Two electrons on a sphere, between two solvable couplings

Two electrons on the surface of a sphere in ℝ³ have H = −½(∇₁² + ∇₂²) + V, with V = 0.5/r along the chord r, for unit radius. For a radius of 0.5 bohr the energy is E/0.25 hartree. E is the lowest level of symmetry ¹P°, whose states are functions of r times z₁ + z₂.

Bounds are rounded outwards (lower ones down, upper ones up), and λ's fraction of the way between the solvable couplings is rounded down. Relative errors come from the printed numbers.

Write the state as f(r) times the free state with orbital momenta 0 and 1. On f, H = 1 + K + V, and means ⟨…⟩ have the weight r(4 − r²) on [0, 2]. Here Krᵏ = ¼k(k + 4) rᵏ − k² rᵏ⁻². With V = λ/r and ε = E − 1, f = Σcₖrᵏ needs k²cₖ = λcₖ₋₁ + [¼(k − 2)(k + 2) − ε]cₖ₋₂, with c₀ = 1.

At λ = 0, f = 1 has ε = 0.

To end at degree 1 the series needs ε = 5/4, and then c₁ = λ and c₂ = −5/16 + (1/4)λ². The largest zero of c₂, λ² = 5/4, λ ≈ 1.11803, gives the nodeless ground state f ≈ 1 + 1.118r.

ε(λ) is concave, being a minimum of linear functions, and λ = 0.5 lies at least 0.44721 of the way from 0 to 1.11803, so ε ≥ 0.44721 × 5/4 ≥ 0.559. The two exact states, used as trial states, give the tangents 0.5 × 1.3333 ≤ 0.667 and 5/4 − 0.61803 × 0.97049 ≤ 0.651, whose slopes are their means of 1/r.

At λ = 0.5 itself, take ε = 0.25, the best from a scan, and stop at degree 1, working with exact coefficients and rounding only for display:
f ≈ 1 + 0.5r
(K + V − 0.25)f ≈ 0.5000r.
Both are positive, so Barta gives ε ≥ 0.25.

⟨Krᵏ⟩ = 0 and ⟨r⟩ = 16/15 give ⟨r²⟩ = 4/3. So Barta's unrounded f has ⟨f²⟩ ≈ 2.4000, mean 0.25 + 0.36111 and variance 0.00849. The second level is 3 at λ = 0, and it rises with λ, so Temple subtracts 0.00849/(3 − 0.61111).

Against the estimate ε ≈ 0.60857699 from 14 powers:
method | ε | relative error
chord | ≥ 0.559 | 8.1%
series of degree 1 | ≥ 0.25 | 59%
Temple | ≥ 0.6075 | 0.18%
better tangent | ≤ 0.651 | 7.0%
mean of Barta's f | ≤ 0.6112 | 0.43%
Hence 1.6075 ≤ E ≤ 1.6112.